Which importance score picks the best cubic operators

Example 1: TiH₄⁻ (doublet), in 6-31G

TiH₄⁻, tetrahedral at the metal. Its nuclei are fixed at these points, in Å:
Ti 0 0 0
H2 0.999 0.999 −0.999
H3 −0.999 −0.999 −0.999
H4 0.999 −0.999 0.999
H5 −0.999 0.999 0.999
We keep 9 electrons in 26 localized ROHF/6-31G orbitals of the doublet, and freeze 18 core electrons. Filled in Hartree–Fock: 1 = σ(Ti–H2), 2 = σ(Ti–H3), 3 = σ(Ti–H4), 4 = σ(Ti–H5). Half filled: 5 = d(Ti). Empty: 6 = d′(Ti), 7 = dxz(Ti), 8 = dxy(Ti), 9 = dyz(Ti), 10 = s(Ti). Outer (empty, and beyond the valence shells): 11–22 = s, px, py, pz, px′, py′, pz′, dxy, dyz, dz², dxz, dx²−y² on Ti; 23 = s on H2; 24 = s on H3; 25 = s on H4; 26 = s on H5.

H is the Hamiltonian in these orbitals, defined by its integrals rounded to doubles, and E₀ is its lowest doublet energy, in this finite basis and not the continuum. Energies are in millihartree, measured from the Hartree–Fock energy, rounded to −850.58878 hartree. Hartree–Fock means the solution that our iterations reach, which need not be the lowest. Bounds are proved, rounding errors included, and other numbers are only computed. The bounds are rounded outwards, and the windows between them come from the printed numbers. A solve can stop short of its optimum, usually by under 0.1 millihartree, so two solves of the same program can differ slightly.

A lower bound L comes from a semidefinite program that writes H − L as a sum of squares, plus terms that vanish at this electron number and spin. The P, Q and G conditions supply the squares O†O in which O is a sum of terms a_p a_q (P), of terms a†_p a†_q (Q), or of terms a†_p a_q and a constant (G). The T2′ condition supplies (C + u)†(C + u) + (C + v)(C + v)†, whose three-body parts cancel. Here C is a sum of cubic terms a†_p a_q a_r, and u and v are sums of single annihilators. We take the state with S_z = S, and use the terms of T2′ that change S_z by ½. The dual program minimizes the energy over one- and two-electron density matrices that give the vanishing terms a zero mean and no allowed square a negative one. No real state need have these relaxed density matrices. A square's mean is a quadratic form in its coefficients, so each condition says that this form's matrix has no negative eigenvalue. To write it, we normal-order the terms with respect to Hartree–Fock, and count distinct products of spin-orbital operators as orthonormal.

An upper bound comes from a trial state, for which we try two or more choices of orbitals and starting point, suggested by a rough solve with T2′, and keep the most promising. Apart from the bound, we compute the state's second-order perturbation correction, from a random sample of its terms if there are too many to sum.

A selected-CI trial state of about 1 million determinants in natural orbitals gives E₀ ≤ −99.3, and second-order perturbation theory would lower its energy by 0.36. P, Q and G give E₀ ≥ −128.7, so the window between the bounds is 29.4 wide.

The whole T2′ matrix has rows for 26³ = 17576 index triples pqr. It gives E₀ ≥ −101.6, a window of 2.3. We now start from no triples, and add them in batches. In each round every score below proposes the remaining triples that it ranks highest, we solve with each proposal, and we keep the one that gains most. The batches' sizes are drawn at random, first as 2% to 4% of all triples and then as 45% to 90% of those that we have, and rounded to one figure. We stop once we have 97% of the whole matrix's gain, or when the next batch, before rounding, would take us past 70% of its triples. The triples pqr and prq go together, with the larger of their scores. We work out the scores with energies in hartree, and add 10⁻⁷ d_p d_q d_r to break ties. Here d_p is how far the trial state's occupation of p lies from Hartree–Fock's, plus 1 if p is half filled, and Γ_ps,qr = Σ_στ ⟨a†_pσ a†_sτ a_rτ a_qσ⟩ is the two-electron density matrix.
- median change: the median of d_p, d_q and d_r.
- occupied indices: how many of p, q and r are occupied in Hartree–Fock.
- occupied annihilators: how many of q and r are occupied in Hartree–Fock.
- trial Γ: the sum of Γ_ps,qr² over s in the trial state, for p and s different from q and r.
- discrepancy: the sum over s of the squared difference between the present relaxed Γ_ps,qr and the trial state's.
- weighted eigenvectors: the triple's diagonal element in the whole T2′ matrix at the present relaxed density matrices, times its squared coefficient in the ten lowest eigenvectors, each weighted by the size of its eigenvalue, and averaged over pqr and prq.
- random: a random number.

In order of the orbitals, d = 0.046, 0.046, 0.046, 0.046, 1.013, 0.006, 0.035, 0.027, 0.027, 0.024, 0.006, 0.009, 0.008, 0.009, 0.004, 0.004, 0.004, 0.001, 0.001, 0.002, 0.001, 0.006, 0.005, 0.005, 0.005, 0.005.

Before trying a change, we find the lowest and the fifth-lowest eigenvalue of the enlarged T2′ matrix at the present relaxed density matrices, in thousandths. A negative eigenvalue is a violation, and any above −0.05 is shown as 0. For each proposal we also give its two highest triples, and its commonest patterns. A pattern such as e†ff says that p is an empty valence orbital and q and r are filled, and h is half filled, and o is outer.

Round 1, with a batch of at most 600 triples.
score | highest triples | patterns | lowest eigenvalue | fifth
median change | (5,5,5) (4,5,5) | f†fo 16%, f†ho 11%, h†fo 11% | −3.9 | −2.6
occupied indices | (5,5,5) (4,5,5) | f†ho 16%, h†fo 16%, o†fh 16% | −0.5 | 0
occupied annihilators | (5,5,5) (4,5,5) | o†ff 34%, o†fh 21%, e†ff 13% | −6.5 | −4.5
trial Γ | (10,2,2) (10,3,3) | f†eo 37%, o†ff 22%, f†ee 13% | −5.8 | −1.6
discrepancy | (5,5,1) (5,5,3) | f†fe 19%, f†fo 15%, e†ff 10% | −9.7 | −7.3
weighted eigenvectors | (4,10,10) (2,10,10) | f†eo 27%, f†oo 14%, f†ee 11% | −21.7 | −13.8
random | (4,13,3) (12,15,14) | o†oo 23%, o†eo 15%, o†fo 10% | 0 | 0
Gains (here and below, from the unrounded bounds), largest first: weighted eigenvectors 3.5, occupied annihilators 1.8, discrepancy 1.3, trial Γ 0.28, median change 0.24, occupied indices 0.00, random 0.00.
The best proposal makes 599 triples and gives E₀ ≥ −125.2, a window of 25.9.

Round 2, with a batch of at most 400 triples.
score | highest triples | patterns | lowest eigenvalue | fifth
median change | (5,5,5) (4,5,5) | h†fo 15%, o†fh 15%, f†ho 14% | −3.6 | −2.4
occupied indices | (5,5,5) (4,5,5) | h†fo 14%, o†fh 14%, f†ho 12% | −3.5 | −2.6
occupied annihilators | (5,5,5) (4,5,5) | o†fh 32%, o†ff 24%, e†ff 10% | −4.3 | −2.7
trial Γ | (7,4,2) (7,4,3) | f†eo 32%, o†ff 32% | −5.9 | −4.0
discrepancy | (1,5,1) (3,5,3) | f†fo 26%, f†fe 20%, o†fe 14% | −5.6 | −4.9
weighted eigenvectors | (5,12,5) (5,14,5) | f†eo 34%, e†fe 15%, f†oo 12% | −10.0 | −8.4
random | (23,16,2) (22,16,3) | o†oo 26%, o†eo 16%, o†fo 14% | −1.7 | −1.1
Gains, largest first: weighted eigenvectors 3.6, trial Γ 2.2, discrepancy 2.2, occupied annihilators 1.9, occupied indices 1.1, median change 0.93, random 0.44.
The best proposal makes 999 triples and gives E₀ ≥ −121.6, a window of 22.3.

Round 3, with a batch of at most 500 triples.
score | highest triples | patterns | lowest eigenvalue | fifth
median change | (5,5,5) (7,5,5) | f†fo 21%, h†fo 13%, f†ho 12% | −3.3 | −2.5
occupied indices | (5,5,5) (4,5,4) | h†fo 21%, f†ho 19%, o†fh 19% | −3.8 | −3.2
occupied annihilators | (5,5,5) (7,5,5) | o†ff 42%, o†fh 24% | −4.4 | −3.0
trial Γ | (7,4,2) (7,4,3) | o†ff 30%, f†eo 22%, f†fe 14% | −3.6 | −2.6
discrepancy | (3,5,3) (2,5,2) | f†fo 21%, f†fe 16%, o†fe 13% | −3.7 | −3.2
weighted eigenvectors | (2,4,1) (3,4,1) | f†oo 22%, f†eo 14%, e†eo 10% | −8.0 | −5.7
random | (18,26,8) (4,26,14) | o†oo 26%, o†eo 17% | −1.9 | −1.2
Gains, largest first: occupied annihilators 3.2, trial Γ 3.2, weighted eigenvectors 3.0, discrepancy 2.9, median change 1.4, occupied indices 1.3, random 0.63.
The best proposal makes 1499 triples and gives E₀ ≥ −118.4, a window of 19.1.

Round 4, with a batch of at most 1000 triples.
score | highest triples | patterns | lowest eigenvalue | fifth
median change | (5,11,5) (5,6,5) | f†fo 49%, f†fe 13%, h†fo 13% | −3.2 | −2.7
occupied indices | (5,11,5) (5,6,5) | f†fo 49%, f†fe 13%, h†fo 13% | −3.2 | −2.7
occupied annihilators | (19,4,1) (19,3,3) | o†ho 20%, o†he 14%, e†ho 14% | −3.5 | −2.6
trial Γ | (5,20,7) (5,20,8) | f†oo 46%, f†eo 23% | −4.8 | −3.8
discrepancy | (3,6,3) (2,6,2) | o†fe 24%, f†fo 21%, e†fo 15% | −5.3 | −4.2
weighted eigenvectors | (6,9,1) (6,9,4) | f†oo 27%, f†eo 16% | −8.6 | −6.5
random | (1,21,1) (1,11,5) | o†oo 27%, o†fo 16%, o†eo 15% | −2.3 | −1.6
Gains, largest first: discrepancy 5.2, weighted eigenvectors 5.1, trial Γ 2.5, median change 2.4, occupied indices 2.3, occupied annihilators 2.2, random 1.5.
The best proposal makes 2498 triples and gives E₀ ≥ −113.2, a window of 13.9.

Round 5, with a batch of at most 1000 triples.
score | highest triples | patterns | lowest eigenvalue | fifth
median change | (5,6,5) (5,22,5) | f†fo 28%, h†fo 11%, f†ho 11% | −2.0 | −1.8
occupied indices | (5,6,5) (5,22,5) | f†fo 28%, h†fo 11%, f†ho 11% | −2.5 | −1.6
occupied annihilators | (19,4,1) (18,3,2) | o†ho 29%, o†he 15%, e†ho 15% | −2.8 | −1.8
trial Γ | (2,24,9) (1,23,8) | f†oo 58%, f†eo 21% | −3.6 | −2.2
discrepancy | (19,4,1) (18,4,1) | f†oo 21%, f†eo 14%, o†fe 10% | −3.5 | −3.2
weighted eigenvectors | (6,9,4) (5,8,2) | f†oo 31%, f†eo 14% | −5.5 | −4.5
random | (12,25,20) (23,22,19) | o†oo 26%, o†eo 19%, o†fo 14% | −1.3 | −1.1
Gains, largest first: weighted eigenvectors 4.1, discrepancy 3.2, median change 2.1, trial Γ 2.1, occupied annihilators 1.9, occupied indices 1.5, random 1.2.
The best proposal makes 3498 triples and gives E₀ ≥ −109.1, a window of 9.8.

Round 6, with a batch of at most 3000 triples.
score | highest triples | patterns | lowest eigenvalue | fifth
median change | (5,6,5) (5,20,5) | e†eo 14%, e†fo 11%, o†fe 10% | −2.4 | −2.1
occupied indices | (5,6,5) (5,20,5) | o†fo 18%, o†ho 16% | −3.1 | −2.0
occupied annihilators | (19,4,1) (18,3,2) | o†fo 30%, o†ho 17%, e†fo 14% | −3.2 | −2.3
trial Γ | (5,20,19) (5,20,18) | f†oo 19%, o†fo 17% | −2.7 | −2.4
discrepancy | (5,6,5) (18,4,1) | o†fo 25%, f†oo 12% | −3.1 | −2.8
weighted eigenvectors | (5,20,5) (6,20,6) | f†oo 13%, o†fo 13%, e†fo 11% | −3.5 | −3.2
random | (24,19,17) (15,15,9) | o†oo 28%, o†eo 18%, o†fo 14% | −1.7 | −1.4
Gains, largest first: weighted eigenvectors 5.4, discrepancy 5.0, occupied annihilators 4.6, trial Γ 4.1, median change 3.8, occupied indices 3.8, random 2.4.
The best proposal makes 6497 triples and gives E₀ ≥ −103.7, a window of 4.4.

Round 7, with a batch of at most 4000 triples.
score | highest triples | patterns | lowest eigenvalue | fifth
median change | (5,6,5) (5,11,4) | o†eo 21%, o†fo 14%, o†oo 14% | −0.5 | −0.5
occupied indices | (5,6,5) (5,11,4) | o†fo 40%, o†ho 11% | −0.7 | −0.6
occupied annihilators | (19,3,1) (18,2,1) | o†fo 40%, o†ho 11% | −0.7 | −0.6
trial Γ | (18,2,1) (19,3,1) | o†fo 22%, o†eo 17%, e†oo 13% | −0.6 | −0.5
discrepancy | (5,6,5) (18,2,1) | o†fo 28%, o†eo 17% | −0.8 | −0.7
weighted eigenvectors | (5,6,5) (19,9,9) | o†fo 30%, o†eo 19%, o†oo 14% | −0.8 | −0.7
random | (12,16,6) (16,23,22) | o†oo 35%, o†eo 22%, o†fo 13% | −0.5 | −0.4
Gains, largest first: weighted eigenvectors 1.7, discrepancy 1.6, occupied indices 1.5, occupied annihilators 1.5, median change 1.3, trial Γ 1.3, random 0.99.
The best proposal makes 10497 triples and gives E₀ ≥ −102.0, a window of 2.7.

So 60% of the triples gain 26.7 of the possible 27.1, or 99%.

Example 2: H₉²⁺ as a straight chain with spacing 1.60 Å (quartet), in 6-31G

The definitions and methods carry over from above, with every symbol now referring to this example.

H₉²⁺, as a straight chain with spacing 1.60 Å. Its nuclei are fixed at these points, in Å:
H1 0 0 −6.4
H2 0 0 −4.8
H3 0 0 −3.2
H4 0 0 −1.6
H5 0 0 0
H6 0 0 1.6
H7 0 0 3.2
H8 0 0 4.8
H9 0 0 6.4
We keep all 7 electrons in 18 localized ROHF/6-31G orbitals of the quartet. Filled in Hartree–Fock: 1 = σ(H2–H3–H4), 2 = σ(H6–H7–H8). Half filled: 3 = σ(H1–H2), 4 = s(H5), 5 = σ(H8–H9). Empty: 6 = σ*(H1–H2–H3), 7 = σ*(H3–H4), 8 = σ*(H6–H7), 9 = σ*(H7–H8–H9). Outer (empty, and beyond the valence shells): 10 = s on H1; 11 = s on H2; 12 = s on H3; 13 = s on H4; 14 = s on H5; 15 = s on H6; 16 = s on H7; 17 = s on H8; 18 = s on H9.

H is the Hamiltonian in these orbitals, defined by its integrals rounded to doubles, and E₀ is its lowest quartet energy, in this finite basis and not the continuum. Energies are in millihartree, measured from the Hartree–Fock energy, rounded to −3.61026 hartree.

A selected-CI trial state of about 150,000 determinants in natural orbitals gives E₀ ≤ −135.3, and second-order perturbation theory would lower its energy by less than 0.01. P, Q and G give E₀ ≥ −171.4, so the window between the bounds is 36.1 wide.

The whole T2′ matrix has rows for 18³ = 5832 index triples pqr. It gives E₀ ≥ −141.3, a window of 6.0. We now start from no triples, and add them in batches.
- product: d_p d_q d_r.
- exchange: the exchange integral (pq|qp) times d_r.
- integrals: the sum of (pq|sr)² over s ≠ r.
- amplitudes: the sum over s of the squared first-order amplitude (pq|sr)/(|f_p − f_q| + |f_s − f_r|), with f the diagonal of the spin-averaged Fock matrix, when q and r are occupied and p and s empty or the reverse.
- relaxed Γ: the sum of Γ_ps,qr² over s in the present relaxed density matrices, for p and s different from q and r.

In order of the orbitals, d = 0.265, 0.265, 1.002, 1.058, 1.002, 0.056, 0.176, 0.176, 0.056, 0.001, 0.001, 0.002, 0.002, 0.001, 0.002, 0.002, 0.001, 0.001.

Round 1, with a batch of at most 200 triples.
score | highest triples | patterns | lowest eigenvalue | fifth
product | (4,4,4) (4,5,4) | h†he 28%, h†fh 18%, h†hh 14% | −25.4 | −20.4
exchange | (18,18,4) (10,10,4) | o†ho 27%, o†fo 18%, e†he 12% | −13.7 | −6.5
integrals | (14,14,4) (15,15,8) | o†eo 12%, o†ho 11% | −6.3 | 0
amplitudes | (6,3,3) (9,5,5) | h†eo 16%, h†ee 15%, o†fh 12% | −6.1 | 0
relaxed Γ | (8,2,2) (7,1,1) | h†ee 16%, e†fh 12%, f†he 10% | −29.9 | −16.0
trial Γ | (8,2,2) (7,1,1) | f†he 12%, e†fh 12%, h†ee 11% | −31.0 | −15.5
Gains (here and below, from the unrounded bounds), largest first: trial Γ 1.6, relaxed Γ 1.4, product 0.87, exchange 0.56, integrals 0.19, amplitudes 0.06.
The best proposal makes 200 triples and gives E₀ ≥ −169.8, a window of 34.5.

Round 2, with a batch of at most 100 triples.
score | highest triples | patterns | lowest eigenvalue | fifth
product | (4,4,4) (4,5,4) | h†hh 27%, h†he 24%, h†fh 20% | −33.8 | −24.8
exchange | (18,18,4) (10,10,4) | o†ho 55%, e†he 24%, h†hh 15% | −19.5 | −12.6
integrals | (14,14,4) (15,15,8) | o†eo 24%, o†fo 12%, o†ho 10% | −19.5 | −10.2
amplitudes | (6,3,3) (9,5,5) | h†eo 28%, f†eo 16%, o†fh 16% | −6.7 | −1.9
relaxed Γ | (3,9,6) (5,9,6) | e†he 28%, h†fe 16%, e†hh 16% | −22.7 | −13.1
trial Γ | (5,7,2) (3,8,7) | h†fe 20%, h†ee 10%, e†hh 10% | −14.9 | −9.5
Gains, largest first: product 5.4, exchange 3.0, integrals 2.8, relaxed Γ 2.5, trial Γ 1.8, amplitudes 0.38.
The best proposal makes 299 triples and gives E₀ ≥ −164.4, a window of 29.1.

Round 3, with a batch of at most 200 triples.
score | highest triples | patterns | lowest eigenvalue | fifth
product | (2,5,1) (1,5,1) | h†fe 20%, h†he 14%, e†he 14% | −37.1 | −24.2
exchange | (18,18,4) (10,10,4) | o†ho 27%, o†fo 18%, e†he 12% | −22.1 | −14.4
integrals | (14,14,4) (15,15,8) | o†eo 12%, o†ho 11% | −22.3 | −16.2
amplitudes | (6,3,3) (9,5,5) | h†eo 25%, o†fh 16%, f†eo 14% | −5.3 | −2.7
relaxed Γ | (5,9,6) (3,9,6) | e†he 20%, h†fe 14% | −27.3 | −18.3
trial Γ | (5,7,2) (3,8,7) | h†fe 14%, f†eo 12%, e†fh 10% | −20.5 | −15.1
Gains, largest first: product 10.5, integrals 9.1, exchange 7.4, relaxed Γ 6.1, trial Γ 5.6, amplitudes 1.0.
The best proposal makes 499 triples and gives E₀ ≥ −153.9, a window of 18.6.

Round 4, with a batch of at most 400 triples.
score | highest triples | patterns | lowest eigenvalue | fifth
product | (7,6,4) (8,9,4) | h†ho 34%, o†hh 16%, e†he 15% | −13.5 | −10.3
exchange | (18,18,4) (10,10,4) | e†ho 15%, o†he 15%, o†ho 14% | −8.3 | −5.4
integrals | (14,14,4) (15,15,8) | o†eo 12%, o†oo 10% | −10.4 | −7.9
amplitudes | (14,4,4) (10,3,3) | h†eo 28%, f†eo 17%, o†fh 14% | −2.2 | −1.5
relaxed Γ | (8,9,4) (7,6,4) | f†eo 13%, e†he 11%, f†ho 10% | −9.5 | −5.7
trial Γ | (1,8,6) (2,9,7) | f†eo 13%, f†ho 12% | −9.2 | −5.5
Gains, largest first: integrals 8.6, product 7.4, exchange 5.9, relaxed Γ 4.3, trial Γ 4.1, amplitudes 1.6.
The best proposal makes 898 triples and gives E₀ ≥ −145.2, a window of 9.9.

Round 5, with a batch of at most 600 triples.
score | highest triples | patterns | lowest eigenvalue | fifth
product | (7,6,4) (8,9,4) | h†ho 25%, o†hh 13% | −4.7 | −2.9
exchange | (18,18,4) (10,10,5) | o†he 10% | −2.4 | −1.4
integrals | (18,18,4) (8,8,1) | o†eo 11% | −2.1 | −1.5
amplitudes | (4,6,6) (4,9,9) | h†eo 27%, h†oo 15%, f†eo 14% | −1.9 | −0.9
relaxed Γ | (8,9,4) (7,6,4) | f†eo 11%, f†ho 11% | −4.2 | −2.6
trial Γ | (1,8,6) (2,9,7) | f†ho 11%, f†eo 11% | −3.9 | −2.4
Gains, largest first: relaxed Γ 2.7, trial Γ 2.6, product 2.4, integrals 1.9, exchange 1.8, amplitudes 1.3.
The best proposal makes 1498 triples and gives E₀ ≥ −142.6, a window of 7.3.

Round 6, with a batch of at most 1000 triples.
score | highest triples | patterns | lowest eigenvalue | fifth
product | (8,8,1) (7,7,2) | o†he 18%, e†ho 16%, h†eo 14% | −0.7 | −0.5
exchange | (18,18,4) (10,10,5) | o†ho 17%, o†he 11% | −0.7 | −0.5
integrals | (18,18,4) (8,8,1) | o†eo 14%, o†oo 12%, e†eo 10% | −0.7 | −0.5
amplitudes | (17,5,5) (11,3,3) | h†oo 23%, f†oo 15%, h†eo 14% | −0.6 | −0.4
relaxed Γ | (7,16,1) (8,12,2) | o†he 12%, h†eo 12%, e†ho 11% | −0.5 | −0.3
trial Γ | (2,14,7) (1,14,8) | h†eo 12%, o†he 11%, e†ho 11% | −0.5 | −0.3
Gains, largest first: integrals 0.85, exchange 0.82, product 0.80, relaxed Γ 0.63, trial Γ 0.61, amplitudes 0.52.
The best proposal makes 2498 triples and gives E₀ ≥ −141.7, a window of 6.4.

So 43% of the triples gain 29.7 of the possible 30.1, or 99%.

Example 3: the chloromethyl radical with its C–Cl bond stretched to 3.80 Å, in 6-31G

The definitions and methods carry over from above, with every symbol now referring to this example.

The chloromethyl radical (CH₂Cl, SMILES [CH2]Cl), with its C–Cl bond stretched from 1.68 to 3.80 Å. Its nuclei are fixed at these points, in Å:
C 0 0 −2.543
Cl 0 0 1.257
H3 0 0.941 −3.052
H4 0 −0.941 −3.052
We keep 13 electrons in 20 localized ROHF/6-31G orbitals of the doublet, and freeze 12 core electrons. Filled in Hartree–Fock: 1 = σ(C–Cl), 2 = σ(C–H3), 3 = σ(C–H4), 4 = s(Cl), 5 = py(Cl), 6 = px(Cl). Half filled: 7 = px(C). Empty: 8 = σ*(C–Cl), 9 = σ*(C–H3), 10 = σ*(C–H4). Outer (empty, and beyond the valence shells): 11–14 = s, px, py, pz on C; 15–18 = s, px, py, pz on Cl; 19 = s on H3; 20 = s on H4.

H is the Hamiltonian in these orbitals, defined by its integrals rounded to doubles, and E₀ is its lowest doublet energy, in this finite basis and not the continuum. Energies are in millihartree, measured from the Hartree–Fock energy, rounded to −498.19712 hartree.

A selected-CI trial state of about 1 million determinants in natural orbitals gives E₀ ≤ −256.8, and second-order perturbation theory would lower its energy by 0.03. P, Q and G give E₀ ≥ −294.6, so the window between the bounds is 37.8 wide.

The whole T2′ matrix has rows for 20³ = 8000 index triples pqr. It gives E₀ ≥ −261.4, a window of 4.6. We now start from no triples, and add them in batches. Here d_p is how far the trial state's occupation of p lies from Hartree–Fock's, plus 1 if p is half filled.
- median change: the median of d_p, d_q and d_r.
- product: d_p d_q d_r.
- occupied annihilators: how many of q and r are occupied in Hartree–Fock.
- integrals: the sum of (pq|sr)² over s ≠ r.
- amplitudes: the sum over s of the squared first-order amplitude (pq|sr)/(|f_p − f_q| + |f_s − f_r|), with f the diagonal of the spin-averaged Fock matrix, when q and r are occupied and p and s empty or the reverse.
- weighted eigenvectors: the triple's diagonal element in the whole T2′ matrix at the present relaxed density matrices, times its squared coefficient in the ten lowest eigenvectors, each weighted by the size of its eigenvalue, and averaged over pqr and prq.
- random: a random number.

In order of the orbitals, d = 0.884, 0.037, 0.037, 0.009, 0.012, 0.012, 1.008, 0.803, 0.060, 0.060, 0.005, 0.009, 0.004, 0.009, 0.008, 0.011, 0.011, 0.011, 0.004, 0.004.

Round 1, with a batch of at most 200 triples.
score | highest triples | patterns | lowest eigenvalue | fifth
median change | (7,7,7) (1,7,7) | f†fh 11%, h†ho 10% | −9.3 | 0
product | (7,7,7) (1,7,7) | f†fh 9.0% | −9.8 | −4.1
occupied annihilators | (7,7,7) (1,7,7) | e†ff 16%, e†fh 16%, f†fh 15% | −8.1 | −3.7
integrals | (7,8,7) (3,8,3) | f†ff 15%, f†fo 15%, o†eo 12% | −8.7 | −3.0
amplitudes | (8,1,1) (1,8,8) | f†oo 21%, o†ff 19%, e†ff 14% | −2.1 | −0.9
weighted eigenvectors | (8,8,8) (8,8,3) | f†fe 15%, f†ee 12%, e†ff 11% | −25.1 | −11.0
random | (12,14,6) (13,17,2) | o†fo 21%, o†oo 16%, f†fo 10% | 0 | 0
Gains (here and below, from the unrounded bounds), largest first: weighted eigenvectors 6.1, integrals 3.1, product 0.55, amplitudes 0.52, occupied annihilators 0.40, median change 0.05, random 0.00.
The best proposal makes 199 triples and gives E₀ ≥ −288.6, a window of 31.8.

Round 2, with a batch of at most 100 triples.
score | highest triples | patterns | lowest eigenvalue | fifth
median change | (9,7,7) (10,7,7) | h†ho 20%, o†hh 10% | −2.0 | −0.5
product | (7,1,1) (7,8,1) | h†fe 12%, f†he 10% | −2.6 | −0.9
occupied annihilators | (7,1,1) (9,7,7) | o†fh 20%, f†fh 12%, f†ff 11% | −1.5 | −0.6
integrals | (3,8,3) (2,8,2) | f†fo 18%, f†ff 16%, f†fe 14% | −2.8 | −2.1
amplitudes | (7,8,8) (7,12,12) | o†ff 27%, f†oo 23%, f†eo 20% | −2.3 | −1.5
weighted eigenvectors | (8,8,4) (7,7,4) | f†fo 18%, o†ff 17%, f†ff 12% | −7.9 | −3.2
random | (1,18,17) (14,13,6) | o†fo 14%, f†fo 12%, o†eo 12% | −0.5 | −0.3
Gains, largest first: weighted eigenvectors 2.5, integrals 2.2, amplitudes 1.5, median change 0.49, product 0.34, random 0.23, occupied annihilators 0.20.
The best proposal makes 299 triples and gives E₀ ≥ −286.0, a window of 29.2.

Round 3, with a batch of at most 200 triples.
score | highest triples | patterns | lowest eigenvalue | fifth
median change | (9,7,7) (10,7,7) | f†ho 10%, h†fo 10%, o†fh 10% | −1.7 | −1.1
product | (7,1,1) (7,8,1) | h†fe 8.0% | −2.7 | −1.3
occupied annihilators | (7,1,1) (9,7,7) | f†ff 20%, f†fh 18%, o†fh 16% | −1.6 | −1.1
integrals | (3,8,3) (2,8,2) | f†fo 18%, o†eo 14%, e†eo 12% | −3.6 | −2.5
amplitudes | (7,8,8) (7,12,12) | f†eo 27%, f†oo 24%, o†ff 23% | −3.5 | −2.1
weighted eigenvectors | (9,8,1) (10,8,1) | f†eo 17%, e†fe 14%, f†oo 11% | −8.8 | −5.5
random | (17,16,8) (20,13,8) | o†oo 17%, f†eo 10%, o†eo 10% | −0.9 | −0.5
Gains, largest first: weighted eigenvectors 6.8, integrals 4.2, amplitudes 3.6, product 0.88, median change 0.79, occupied annihilators 0.73, random 0.44.
The best proposal makes 498 triples and gives E₀ ≥ −279.3, a window of 22.5.

Round 4, with a batch of at most 400 triples.
score | highest triples | patterns | lowest eigenvalue | fifth
median change | (9,7,7) (10,7,7) | e†ho 6.5% | −1.6 | −1.3
product | (7,1,1) (7,8,1) | h†fe 7.5% | −1.8 | −1.5
occupied annihilators | (7,1,1) (9,7,7) | o†fh 24%, o†ff 18%, f†ff 17% | −1.4 | −1.2
integrals | (4,4,1) (4,8,4) | o†fo 19%, o†oo 16%, f†fo 14% | −3.2 | −2.5
amplitudes | (7,8,8) (7,12,12) | f†eo 30%, f†oo 24%, o†ff 19% | −2.2 | −1.7
weighted eigenvectors | (16,6,6) (17,5,5) | f†eo 11% | −4.8 | −4.0
random | (15,7,2) (6,16,16) | o†oo 16%, o†fo 14% | −0.8 | −0.6
Gains, largest first: weighted eigenvectors 6.6, integrals 6.2, amplitudes 4.3, product 1.1, median change 0.91, occupied annihilators 0.86, random 0.78.
The best proposal makes 897 triples and gives E₀ ≥ −272.6, a window of 15.8.

Round 5, with a batch of at most 400 triples.
score | highest triples | patterns | lowest eigenvalue | fifth
median change | (9,7,7) (10,7,7) | e†ho 9.0% | −1.6 | −0.7
product | (9,7,7) (10,7,7) | e†ho 8.5% | −1.8 | −0.9
occupied annihilators | (9,7,7) (10,7,7) | o†fh 29%, o†ff 21%, f†ff 13% | −1.9 | −0.6
integrals | (4,4,1) (4,8,4) | o†fo 22%, o†oo 19%, f†fo 14% | −2.7 | −1.7
amplitudes | (7,12,12) (12,7,7) | f†oo 28%, f†eo 23%, o†ff 18% | −1.8 | −0.9
weighted eigenvectors | (8,8,6) (1,8,6) | e†eo 11%, f†fo 10% | −3.0 | −2.2
random | (20,16,14) (11,12,7) | o†oo 19%, o†fo 11% | −0.8 | −0.5
Gains, largest first: weighted eigenvectors 5.3, integrals 4.3, amplitudes 2.6, occupied annihilators 1.3, random 0.82, median change 0.72, product 0.61.
The best proposal makes 1296 triples and gives E₀ ≥ −267.3, a window of 10.5.

Round 6, with a batch of at most 800 triples.
score | highest triples | patterns | lowest eigenvalue | fifth
median change | (5,7,7) (6,7,7) | e†eo 12% | −1.3 | −0.7
product | (7,9,1) (7,10,1) | e†fo 8.3% | −1.5 | −0.8
occupied annihilators | (3,7,1) (2,7,1) | o†ff 36%, f†ff 15%, o†fh 12% | −0.9 | −0.6
integrals | (10,20,10) (9,19,9) | o†oo 17%, o†fo 16%, o†eo 14% | −1.5 | −1.1
amplitudes | (7,12,12) (12,7,7) | f†oo 32%, f†eo 22%, o†ff 18% | −1.7 | −0.6
weighted eigenvectors | (7,17,5) (7,17,1) | f†fo 10%, o†fe 10% | −2.2 | −2.0
random | (18,10,4) (8,19,2) | o†fo 19%, o†oo 15%, f†fo 11% | −0.7 | −0.4
Gains, largest first: integrals 3.7, weighted eigenvectors 3.7, amplitudes 1.5, occupied annihilators 1.4, median change 1.2, product 1.0, random 0.93.
The best proposal makes 2096 triples and gives E₀ ≥ −263.6, a window of 6.8.

Round 7, with a batch of at most 2000 triples.
score | highest triples | patterns | lowest eigenvalue | fifth
median change | (5,7,7) (6,7,7) | f†fo 17%, e†fo 11% | −2.1 | −1.3
product | (7,9,1) (7,10,1) | f†fo 8.0% | −2.0 | −1.3
occupied annihilators | (3,7,1) (2,7,1) | o†ff 14%, e†fo 11% | −2.0 | −1.1
integrals | (11,14,13) (13,14,11) | o†oo 17%, o†fo 17%, o†eo 11% | −1.5 | −0.8
amplitudes | (8,6,6) (8,5,5) | f†oo 23%, o†ff 13%, f†eo 12% | −1.9 | −1.3
weighted eigenvectors | (7,17,5) (7,17,1) | o†fo 15%, f†fo 11% | −2.1 | −1.5
random | (17,13,5) (13,19,6) | o†fo 18%, o†oo 14% | −1.9 | −0.7
Gains, largest first: integrals 1.6, weighted eigenvectors 1.6, amplitudes 1.5, median change 1.4, product 1.4, occupied annihilators 1.4, random 0.84.
The best proposal makes 4096 triples and gives E₀ ≥ −261.9, a window of 5.1.

So 51% of the triples gain 32.7 of the possible 33.2, or 98%.